Rydberg blockade on a 14-site patch of the square lattice, at detuning Δ = 4

14 atoms sit on a square grid of spacing 1 (dots are empty):
  1  2  3  4
  5  6  7  .
  8  9 10  .
 11 12 13 14
A radius of 1.6 blockades 33 pairs. No such pair may be doubly excited. In units of half the Rabi frequency, H = −Σ σˣᵢ − Δk on the allowed configurations, where k counts excited atoms and Δ = 4. Bound the lowest energy E₀.

Bounds, including those on Hψ/ψ, ⟨k⟩ and the cliques' levels, are rounded outwards (lower ones down, upper ones up). Widths come from the printed bounds.

Keeping the blockade only inside the cliques {1,2,5,6}, {3,4,7}, {8,9,11,12}, {10,13,14} enlarges the space, which can only lower the energy. Each clique is then a superatom whose drive grows as √size, with lowest level −(4 + √(16 + 4×4))/2 > −4.829 and −(4 + √(16 + 4×3))/2 > −4.646, so E₀ ≥ −2×4.829 − 2×4.646 = −18.95.

Off-diagonal elements are ≤ 0, so E₀ ≥ min Hψ/ψ for any ψ > 0 (Barta). The N(k) configurations with k excitations leave at most F(k) atoms free to be excited. Take ψ = 1.2ᵏ. Then Hψ/ψ (last column) is lowest for an excited set that leaves the most free:
k | N | such a set | its free atoms | F | −k/1.2 − 4k − 1.2F ≥
0 | 1 | {} | {1…14} | 14 | −16.8
1 | 14 | {4} | {1,2,5,6,8…14} | 11 | −18.04
2 | 58 | {4,14} | {1,2,5,6,8,9,11,12} | 8 | −19.27
3 | 88 | {1,3,14} | {8,9,11,12} | 4 | −19.3
4 | 43 | {1,3,8,10} | {} | 0 | −19.34
So this ψ gives E₀ ≥ −19.34. From above, ψ = 2.1ᵏ weights the rows by N×4.41ᵏ ≈ 1, 61.7, 1128, 7547, 16,264. The unrounded weights give ⟨k⟩ ≥ 3.6003, so E₀ ≤ −(4 + 2/2.1)⟨k⟩ ≤ −17.83.

Now let ψ be any function of k. Barta gives E₀ ≥ −19.3 if every ratio r(k) = ψ(k+1)/ψ(k) has F(k)r(k) ≤ 19.3 − 4k − k/r(k−1). Rounding each down:
  r(0) = 19.3/14 → 1.37857
  r(1) = (19.3 − 4 − 1/1.37857)/11 → 1.32496
  r(2) = (19.3 − 8 − 2/1.32496)/8 → 1.22381
  r(3) = (19.3 − 12 − 3/1.22381)/4 → 1.21215
and finally 19.3 − 16 − 4/1.21215 ≈ 0.000078 ≥ 0. This is a tridiagonal eigenproblem with squared off-diagonals (k+1)F(k) = 14, 22, 24, 16. Rayleigh's upper bound replaces F(k) by its mean (k+1)N(k+1)/N(k), giving 14, 2²×58/14 ≈ 16.6, 3²×88/58 ≈ 13.7, 4²×43/88 ≈ 7.82.

Or each excited atom brings its own factor:
atoms | neighbours | factor | true occupation ≈
4, 14 | 4: {3,7} | 1.74 | 0.61
1, 11 | 1: {2,5,6} | 1.32 | 0.52
3, 13 | 3: {2,4,6,7} | 1.41 | 0.19
2, 12 | 2: {1,3,5,6,7} | 1.12 | 0.14
5, 8 | 5: {1,2,6,8,9} | 1.32 | 0.17
7, 10 | 7: {2,3,4,6,9,10} | 1.41 | 0.10
6, 9 | 6: {1,2,3,5,7,8,9,10} | 1.12 | 0.05
Of the 204 configurations, none is worse than the first of these three:
  {2,4,9,14} excited, none free: −16 − 2/1.12 − 2/1.74 ≥ −18.936
  {2,4,12,14} excited, none free: −16 − 2/1.12 − 2/1.74 ≥ −18.936
  {2,4,8,10} excited, none free: −16 − 1/1.12 − 1/1.74 − 1/1.32 − 1/1.41 ≥ −18.935
So E₀ ≥ −18.936, against −19.34 with one factor.

Barta's and Rayleigh's bounds, each optimized separately, with parameters counted after symmetry and widths relative to the 2.2258 that driving provably gains below −16:
  ψ(k), from the two tridiagonal eigenvalues (4 parameters): [−19.3000, −17.8406], 66%
  a factor per excited atom (7 parameters): [−18.9271, −18.1306], 36%
  × a function of k (10 parameters): [−18.8762, −18.1322], 33%
  × a factor per free atom (15 parameters): [−18.3667, −18.2210], 6.5%
  × pair factors at distance 2 in the blockade graph (30 parameters): [−18.3181, −18.2223], 4.3%
  eigenvector (all 204 configurations): [−18.2259, −18.2258]

Eigenvectors also give E₀ ≥ −17.3412 at Δ = 3.75 and −19.1205 at 4.25. By concavity in Δ, the ground state's ⟨k⟩ lies between 4(18.2258 − 17.3412) = 3.5384 and 4(19.1205 − 18.2258) = 3.5788. So a measurement finds one of the 43 maximum independent sets with probability ≥ ⟨k⟩ − 3 ≥ 0.5384 (numerically 0.63).